An acceptor in a spherical valence band

The Luttinger parameters are γ₁ = 1 and γ₂ = γ₃ = 0.25. With spin-3/2 matrices J, in effective atomic units, H = 0.8125p² − 0.25(p·J)² − 1/r. Enclose E, the second level with total angular momentum F = 5/2 and odd parity, in the 3D continuum.

Bounds are rounded outwards (lower ones down, upper ones up), and each ε up to which W ≥ 0 is proved is rounded down. Gaps and percentages come from the printed numbers.

The bands' inverse masses are 0.5 and 1.5. The kinetic energy is ½p·Gp for a 12×12 matrix G, whose symmetric choice has eigenvalues 0 (×4), 1.25 (×6) and 2.25 (×2). The momenta commute, so ½iε_abc J_c can be added to G_ab for free, which makes them 0.5 (×10) and 3.5 (×2).

The kinetic energy is at least 0.25p², and the sector's second Coulomb level has n = 3, so E ≥ −1/(2·0.5·3²) ≥ −0.11112.

To prove E ≥ ε, show that H − ε has at most one negative eigenvalue. For a share t of the kinetic energy, write H − ε = [t(p² + λ²)/2 − 1/r] + W. The bracket is diagonal in the Sturmians, which are Coulomb functions with the common exponent λ and ⟨1/r⟩ = 1. Its entries are tλn − 1, with n = radial nodes + ℓ + 1, so only the first few are negative. W is a sum of squares ‖Xψ‖². Projecting each Xψ on a few Sturmians can only lower it, and leaves a finite matrix (Bazley–Fox).

Take t = 0.49, λ = 0.58 and ε = −0.08242, so that W = ½p·(G − 0.49)p + 0.000002. Drop the last term, which is positive. Let c₁ to c₈ be ψ's coefficients on (nℓ) = 2p, 3p, 4p, 4f, 5p, 5f, 6p, 6f. The bracket is nonnegative on all others, and on these it gives
  −0.4316c₁² − 0.1474c₂² + 0.1368c₃² + 0.1368c₄² + 0.421c₅² + 0.421c₆² + 0.7052c₇² + 0.7052c₈².
Projected on n ≤ 5, the term in p·(G − t)p adds
  0.3475(c₁ + 0.4548c₂ − 0.1144c₃ + 1.128c₄ − 0.2021c₅ + 0.4987c₆ − 0.1070c₇ + 0.2116c₈)²
  + 0.4023(c₂ + 0.4439c₃ − 0.07779c₄ − 0.4445c₅ + 1.097c₆ − 0.2352c₇ + 0.4652c₈)²
  + 0.3725(c₃ − 0.1753c₄ + 0.006162c₅ − 0.001620c₆ − 0.5299c₇ + 1.048c₈)²
  + 0.01854(c₄ + 0.2398c₆ − 0.05362c₈)²
  + 0.005396(c₅ − 0.2629c₆ + (2√7/7)c₇ − 0.5577c₈)²
  + 0.01466(c₆ + (√2/3)c₈)²
  + 0.001450(c₇)²
  + 0.01101(c₈)².
The sum has the diagonal −0.0841, 0.327, 0.593, 0.611, 0.520, 1.01, 0.841, 1.23. Eliminating c₈ down to c₁ gives the pivots 1.23, 0.785, 0.951, 0.465, 0.581, 0.357, 0.022, −0.367. With only one negative pivot, E ≥ −0.08242.

Now every square is projected on n ≤ N + 1. The upper bound is Rayleigh–Ritz's on n ≤ N, with its own λ, and both are checked in interval arithmetic.
N | functions | λ | t | lower | upper | gap/binding | seconds, given λ
3 | 2 | 0.6 | 0.453 | −0.0819 | −0.050 | 0.42 | 0.1
4 | 4 | 0.55 | 0.498 | −0.0793 | −0.060 | 0.25 | 0.2
6 | 8 | 0.55 | 0.498 | −0.07685 | −0.07583 | 0.013 | 0.1
8 | 12 | 0.55 | 0.498 | −0.07657 | −0.07634 | 0.0030 | 0.2
11 | 18 | 0.8 | 0.23 | −0.076478 | −0.0764486 | 3.8e-4 | 0.2
15 | 26 | 1 | 0.15 | −0.0764580 | −0.07645499 | 3.9e-5 | 0.2
21 | 38 | 1.2 | 0.1 | −0.07645583 | −0.076455540 | 3.8e-6 | 0.2
29 | 54 | 1.5 | 0.067 | −0.076455606 | −0.076455574 | 4.2e-7 | 0.3
The binding energy obeys 0.076455574 ≤ −E ≤ 0.076455606, and relative gaps use its lower end. The earlier lower bounds fall short of the best upper one by 45% (heaviest mass) and 7.8% (the worked projection).

At N = 15 and λ = 1, a small t leaves more Sturmians with tλn < 1, and a large t makes W ≥ 0 fail sooner:
t | 1/(tλ) | W ≥ 0 is proved up to ε = | lower
0.01 | 100 | −0.00500 | none found
0.04 | 25.0 | −0.02000 | none found
0.08 | 12.5 | −0.04000 | −0.0764594
0.15 | 6.67 | −0.07500 | −0.0764580
0.29 | 3.45 | −0.14500 | −0.1451

The best Ritz function's moments (uncertified) are ⟨1/r⟩ ≈ 0.153, ⟨r⟩ ≈ 8.89 and ⟨p²⟩ ≈ 0.269. The weights of ℓ = 1 and 3 are 0.8137 and 0.1863.

Other levels, bounded the same way:
sector | level | lower | upper | level − E ≥ | ≤
F = 3/2, even | 1 | −0.649291 | −0.649269 | −0.572836 | −0.572813
F = 3/2, odd | 1 | −0.234043 | −0.234032 | −0.157588 | −0.157576
F = 5/2, even | 1 | −0.102285 | −0.102283 | −0.025830 | −0.025827
F = 5/2, odd | 1 | −0.156309 | −0.156296 | −0.079854 | −0.079840

Varying a factor on γ₂ and γ₃:
factor | binding at least | at most
0.3 | 0.055982 | 0.055983
0.6 | 0.060850 | 0.060851
0.9 | 0.071228 | 0.071230
1 | 0.076455 | 0.076456